Delsarte–Yudin bounds for 29 pure states on ℂP³ with the frame potential (1 − r²)^(5/2)

N = 29 pure states of a system with 4 levels act as classical particles. Unit vectors x and y have the distance r = √(1 − |⟨x,y⟩|²). The energy E sums (1 − r²)^(5/2) over all 406 pairs, and E₀ is its minimum. Particles may coincide.

Bounds are rounded outwards (lower ones down, upper ones up). Gaps and the slack on the trial come from the printed bounds, and shares of the slack are rounded so that they add up.

With t = |⟨x,y⟩|², a pair has f(t) = t^(5/2). The zonal polynomials of ℂP³ are P₁ = (4t − 1)/3, P₂ = (15t² − 10t + 1)/6, P₃ = (56t³ − 63t² + 18t − 1)/10, P₄ = (210t⁴ − 336t³ + 168t² − 28t + 1)/15, P₅ = (792t⁵ − 1650t⁴ + 1200t³ − 360t² + 40t − 1)/21, … By the addition theorem, each structure factor S_k = 1 + (2/29) Σ_pairs P_k(t) is a sum of squares. For h = Σ c_k P_k,
E = 420.5 c₀ − 14.5 h(1) + Σ_pairs (f − h) + 14.5 Σ_(k≥1) c_k S_k,
so E₀ ≥ 420.5 c₀ − 14.5 h(1) if h ≤ f and c₁, c₂, … ≥ 0. Numerically f = 0.0693 + 0.400 P₁ + 0.448 P₂ + 0.0940 P₃ − 0.0136 P₄ + 0.00450 P₅ − 0.00201 P₆ + … The negative P₄ term rules out h = f.

Linear programs find h, and interval arithmetic proves h ≤ f. The dual optimum (uncertified) gives a particle w partners at each contact point t, and its first negative S_k shows the least degree worth trying next.
degree | t (w) with w ≥ 0.01 | f(t) | lower bound | next S_k ≤ −0.002 (k ≤ 14) | seconds
1 | 0.223 (28) | 0.023 | 9.55 | S₂ = −1.3 | 0.03
2 | 0 (7.4), 0.304 (20.6) | 0, 0.051 | 15.190 | – | 0.04

The best of 300 descents has, numerically, 8 kinds of site, with t from 0 to 0.405. Its S_k start 6.7×10⁻⁵, 0.0027, 0.90, 1.6, 0.60, 1.0. Its verified energy gives 15.190 ≤ E₀ ≤ 15.562. Random positions average 28.12, so the correlation energy (the amount that the upper bound saves) is 12.56. Relative to the correlation energy, the gap is 48% at degree 1 and 3.0% at 2.

A short certificate is exactly
h = 0.0617 + 0.351 P₁ + 0.331 P₂,
with h ≤ f proved on 10 subintervals. It has h(1) = 0.7437 against f(1) = 1, so E₀ ≥ 15.161. Its slack on the trial is 0.401. From unrounded values, the S_k supply 3.3% of that, including S₂ (3.2%). The table shares out the rest, assigning the trial's pairs to the nearest local minimum of f − h.
t | P₁, P₂ | f | h | pairs | share of slack
0 | −0.333, 0.167 | 0 | −0.0001 | 121 | 50.6%
0.305 | 0.073, −0.109 | 0.0514 | 0.0513 | 285 | 46.1%

The same h gives E₀ ≥ 0.03085N² − 0.37185N for every N.
N | lower | upper
27 | 12.449 | 12.776
28 | 13.774 | 14.100
29 | 15.161 | 15.562
30 | 16.609 | 17.044
31 | 18.119 | 18.537